Two-photon Rabi model with a Kerr term: can a converged truncation be trusted?

A doublet (σz = ±1, σ₊ = σ₋† = |↑⟩⟨↓|) couples to an untruncated oscillator a. In units of a's quantum,
H = a†a + 10σz + 0.0002a†²a² + 0.45(a² + a†²)(σ₊ + σ₋).
Among the states that H connects to |1,↓⟩ (one quantum), the lowest level seems to settle when a few are kept. Is that plateau the sector's ground energy?

Bounds are rounded outwards (lower ones down, upper ones up). Gaps and percentages come from the printed numbers, and the percentage for the plateau is rounded up.

a²σ₊ annihilates |1,↓⟩, and a†²σ₊ and a†²σ₋ alternately generate |1,↓⟩, |3,↑⟩, |5,↓⟩, |7,↑⟩, |9,↓⟩, …. In this chain d(n) = ⟨n|H|n⟩ and β(n) = ⟨n−1|H|n⟩², counting sites from 0.
|4j+1,↓⟩: d(2j) = (4j+1) − 10 + 0.0002(4j+1)(4j) = 0.0032j² + 4.0008j − 9, β(2j) = 0.2025(4j+1)(4j).
|4j+3,↑⟩: d(2j+1) = (4j+3) + 10 + 0.0002(4j+3)(4j+2) = 0.0032j² + 4.004j + 13.0012, β(2j+1) = 0.2025(4j+3)(4j+2).
Thus d = −9, 13.0012, −4.996, 17.0084, −0.9856, 21.022, 3.0312, 25.042, … and β = 0, 1.215, 4.05, 8.505, 14.58, 22.275, 31.59, 42.525, ….

Cut after sites 1, 2, 3, 4, 6 and 8, the chain gives the upper bounds −9.05508633, −9.05768747, −9.05792617, −9.05794570, −9.05794808 and −9.05794811.

Further along, a flat wave of alternating sign has about this energy:
n | (d(n) + d(n+1))/2 | β(n+1) | β(n+2) | mean d minus both √β
2 | 6.0062 | 8.505 | 14.58 | −0.729
4 | 10.0182 | 22.275 | 31.59 | −0.322
10 | 22.0926 | 102.465 | 121.5 | 0.947
20 | 42.3446 | 365.715 | 400.95 | 3.20
40 | 83.3286 | 1378.215 | 1445.85 | 8.18
100 | 210.1206 | 8303.715 | 8468.55 | 27.0
200 | 434.2406 | 32806.215 | 33133.05 | 71.1
400 | 930.4806 | 130411.215 | 131062.05 | 207

For any weight q > 0, a link can lower the energy by at most qψ(n)² + (β/q)ψ(n−1)², by a completed square. So H ≥ diag R, with R(n) = d(n) − q(n) − β(n+1)/q(n+1) and q(0) = 0. The weights q(2j) = 0.6(4j+1) and q(2j+1) = 0.75(4j+3) give, for n ≥ 1,
R(2j) = 0.0032j² + 4.0008j − 9 − 0.6(4j+1) − 0.27(4j+2) = 0.0032j² + 0.5208j − 10.14,
R(2j+1) = 0.0032j² + 4.004j + 13.0012 − 0.75(4j+3) − 0.3375(4j+4) = 0.0032j² − 0.346j + 9.4012.
So the lowest energy is E ≥ R(2) = −9.616.

Now keep up to 6 sites exact. For the tail, q(2j) = 0.5(4j+1) and q(2j+1) = 0.625(4j+3) give, for n ≥ 1,
R(2j) = 0.0032j² + 4.0008j − 9 − 0.5(4j+1) − 0.324(4j+2) = 0.0032j² + 0.7048j − 10.148,
R(2j+1) = 0.0032j² + 4.004j + 13.0012 − 0.625(4j+3) − 0.405(4j+4) = 0.0032j² − 0.116j + 9.5062.
Beyond site 5, R(n) ≥ R(6) = −8.0048 ≥ x = −9.05796, so there the pivots of H − x, eliminated inwards by p(n) = d(n) − x − β(n+1)/p(n+1), are at least q(n). From q(6) = 6.5, rounding down:
p(5): 30.07996 − 31.59/6.5 → 25.21996
p(4): 8.07236 − 22.275/25.21996 → 7.18913
p(3): 26.06636 − 14.58/7.18913 → 24.03829
p(2): 4.06196 − 8.505/24.03829 → 3.70814
p(1): 22.05916 − 4.05/3.70814 → 20.96696
p(0): 0.05796 − 1.215/20.96696 → 0.00001
All are positive, so E ≥ −9.05796. Each row below is a separate certificate, whose pivots keep more digits than the worked ones. With S = d(0) − E ≈ 0.0579:
last site kept | lower (pivots) | upper (chain cut there) | gap/S | time
1 | −9.44 (tail) | −9.05 | 6.7 | 4 ms
2 | −9.0603 | −9.0576 | 0.047 | 4 ms
3 | −9.057964 | −9.057926 | 6.6e-4 | 4 ms
4 | −9.057961 | −9.057945 | 2.8e-4 | 4 ms
5 | −9.05794833 | −9.05794785 | 8.3e-6 | 4 ms
(tail): set by the least R further out.

So the plateau is the lowest level, to within 0.0004% of S. The last trial state peaks on site 0, |1,↓⟩, with ⟨a†a⟩ ≈ 1.01 and ⟨σz⟩ ≈ −0.994 (uncertified). The first bound is short by 964% of S.